A moment bootstrap for the Hubbard model on the square lattice of plaquettes at n = 1

Spin-½ electrons move on an infinite two-dimensional lattice with sites A, B, C and D in each cell. Each cell's bonds, with the far end's cell offset in brackets, are of two types:
  α (in plaquettes): A–B, A–C, B–D, C–D, with t = 1
  β (between plaquettes): B–A(1,0), D–C(1,0), C–A(0,1), D–B(0,1), with t = 0.7
Each site has four bonds.

  H = −Σ_bonds t T_ij + Σ_sites (U/2) q_i²,

with T_ij = Σ_σ (c†_iσ c_jσ + h.c.) and q_i = n_i − 1. Here U = 4. There is n = 1 electron per site, and e is the ground-state energy per site. Which families of operators raise the lower bound on e most?

Bounds on e are rounded outwards (lower ones down, upper ones up). Gaps and percentages come from the rounded bounds.

For any operators O_a, the matrix ⟨O_a† O_b⟩ is positive semidefinite. The expectation values (moments) of a ground state averaged over the symmetries of H, particle–hole included, obey this. So the least energy of all symmetric moments that do, and that have the given density, is a lower bound, which a sum of squares certifies. Sites are named by position, so B10 is site B of cell (1,0). The equation of motion
  [c↑(A11), H] = −0.7 [c↑(B01) + c↑(C10)] + 4(n↓(A11) − ½) c↑(A11) − [c↑(B11) + c↑(C11)]
suggests which O to try.

Positive density matrices on single bonds, kept throughout, give e ≥ −2.5441. At that optimum the amplitudes g = ⟨c†_i↑ c_j↑⟩ around a site have Σg² = 4 × 0.4797² ≈ 0.920, above Pauli's limit ⟨n↑⟩(1 − ⟨n↑⟩) = 0.500 × 0.500 ≈ 0.250. Operators are taken from windows: those of radius 0 to 2, counted in bonds, around the sites B00 A10 hold 2, 8 and 18 sites. Taking as O every c_i and c†_i in the largest window gives −1.4070. That optimum has Σg² = 4 × 0.22222² ≈ 0.198. The site is empty, spin up, spin down or doubly occupied with probabilities 0.026, 0.474, 0.474 and 0.026, for which Cauchy–Schwarz allows 0.474(√0.026 + √0.026)² ≈ 0.049, so no state has these moments. Adding b_iσ = (2n_i,−σ − 1)c_iσ gives −0.8652. With windows of radius 0, 1 and 2 this bound is −2.5441, −0.9950 and −0.8652.

Upper bounds come from trial states. Uncorrelated sites, filled at random so as to minimize just the on-site terms, have energy 0. A Hartree–Fock state (local spins up to 0.37, hardly any net spin) gives e ≤ −0.6222. Separate strips holding 7/8 of the bonds, in matrix-product states of bond dimension 120, give e ≤ −0.6305. A gap is the distance from a lower bound to −0.6305, relative to the energy 0.6305 gained over the uncorrelated sites.

Each round now tries every remaining family and keeps the best. One-site operators fill the window of radius 2, and the others that of radius 1, which has 9 bonds. Here a pair i, j is a bond; a triple i, j, k is any three connected sites; S is the spin. Adjoints and all spin components are included. The 4-site ρ is the density matrix of the sites B00 D00 A10 C10. A ground state also has ⟨[H, O]⟩ = 0, which is tried for number-conserving O of low degree whose equation needs no new moments. Each entry is the rise of the rounded lower bound, in percent of the distance 0.2347 from −0.8652 to the upper bound, and 0 stands for anything under 0.05.
family | new moments at first | round 1 | round 2 | round 3 | round 4 | round 5 | round 6
{n_i, n_i², S_i, c†_i c_j} | 137 | 0 | 0 | 0 | 0 | 0 | 0
{c_i c_i, c_i c_j} | 48 | 0 | 0 | 0 | 0 | 0.1 | 0
q_i c_j | 80 | 3.7 | 0.2 | 0.2 | 0.2 | 0.4 | kept
S_i c_j | 96 | 19.3 | kept | kept | kept | kept | kept
c†_i c_j c_j | 78 | 0.7 | 0.1 | 0.2 | 0.2 | kept | kept
S_i S_j | 34 | 0 | 0 | 0 | 0 | 0 | 0
q_i q_j | 17 | 0 | 0 | 0 | 0 | 0 | 0
S_i b_j | 96 | 7.3 | 2.2 | kept | kept | kept | kept
c_i c_j c_k | 179 | 0 | 0 | 0 | 0 | 0 | 0
4-site ρ | 160 | 0 | 0.9 | 0.9 | kept | kept | kept
⟨[H, O]⟩ = 0 | 0 | 0.4 | 0.2 | 0.2 | 0.2 | 0.2 | 1.6
Once q_i c_j is in, the gain from ⟨[H, O]⟩ = 0 grows from 0.2% to 1.6%. Once S_i c_j is in, the gain from 4-site ρ grows from 0% to 0.9%. Most of what S_i b_j offered in round 1 is also supplied by S_i c_j. Most of what q_i c_j offered in round 1 is also supplied by S_i c_j.

In the ladder each row adds to those above it. The last columns are some uncertified means at one optimum. Sums and limits use their unrounded values.
added | moments | largest matrix | seconds for this solve alone | lower bound | gap | q_i² | T_ij on α | T_ij on β | S_i·S_j on α | S_i·S_j on β | Σg² | its Cauchy–Schwarz limit
bonds only | 13 | 4 | <0.1 | −2.5441 | 304% | 0.359 | 1.919 | 1.919 | −0.481 | −0.481 | 0.920 | 0.230
c_i | 22 | 18 | <0.1 | −1.4070 | 123% | 0.052 | 0.889 | 0.889 | −0.711 | −0.711 | 0.198 | 0.049
b_i | 45 | 36 | <0.1 | −0.8652 | 37% | 0.198 | 0.809 | 0.647 | −0.405 | −0.350 | 0.134 | 0.159
S_i c_j | 141 | 54 | <0.1 | −0.8200 | 30% | 0.228 | 0.805 | 0.672 | −0.234 | −0.199 | 0.138 | 0.176
S_i b_j | 282 | 72 | 0.2 | −0.8148 | 29% | 0.234 | 0.810 | 0.675 | −0.218 | −0.183 | 0.139 | 0.179
4-site ρ | 422 | 72 | 0.4 | −0.8126 | 29% | 0.236 | 0.812 | 0.675 | −0.209 | −0.170 | 0.139 | 0.180
c†_i c_j c_j | 547 | 90 | 0.5 | −0.8121 | 29% | 0.236 | 0.812 | 0.676 | −0.209 | −0.171 | 0.139 | 0.180
q_i c_j | 691 | 108 | 0.7 | −0.8112 | 29% | 0.237 | 0.811 | 0.677 | −0.210 | −0.172 | 0.139 | 0.181
⟨[H, O]⟩ = 0 | 691 | 108 | 0.5 | −0.8075 | 28% | 0.251 | 0.832 | 0.682 | −0.207 | −0.164 | 0.145 | 0.188
all the others at once | 1078 | 108 | 1 | −0.8074 | 28% | 0.251 | 0.832 | 0.682 | −0.205 | −0.163 | 0.145 | 0.188
A spin with four neighbours has Σ_j S_i·S_j ≥ −1.5. In the row 'b_i', a site holds a spin with probability 0.802, which allows −1.203, yet the sum is −1.509. The later rows respect this to 0.01.

From the bound −0.8075 after round 6, leaving out c_i costs 0.1733; b_i costs 0.1337; S_i c_j costs 0.0334; c†_i c_j c_j costs 0.0043; q_i c_j costs 0.0042; ⟨[H, O]⟩ = 0 costs 0.0037; S_i b_j costs 0.0034; 4-site ρ costs 0.0025.

The gap 0.1769 of the best bound splits among the terms of H by the difference of their uncertified means:
term | coefficient per site | mean in the bound | in the best trial state | part of the gap
q_i² | 2 | 0.251 | 0.193 | −0.116
T_ij on α bonds | −1 | 0.832 | 0.765 | 0.067
T_ij on β bonds | −0.7 | 0.682 | 0.359 | 0.226

Result: −0.8074 ≤ e ≤ −0.6305, a gap of 28%. The best mean-field energy found, −0.6222, is too high by 0.0083 to 0.1852.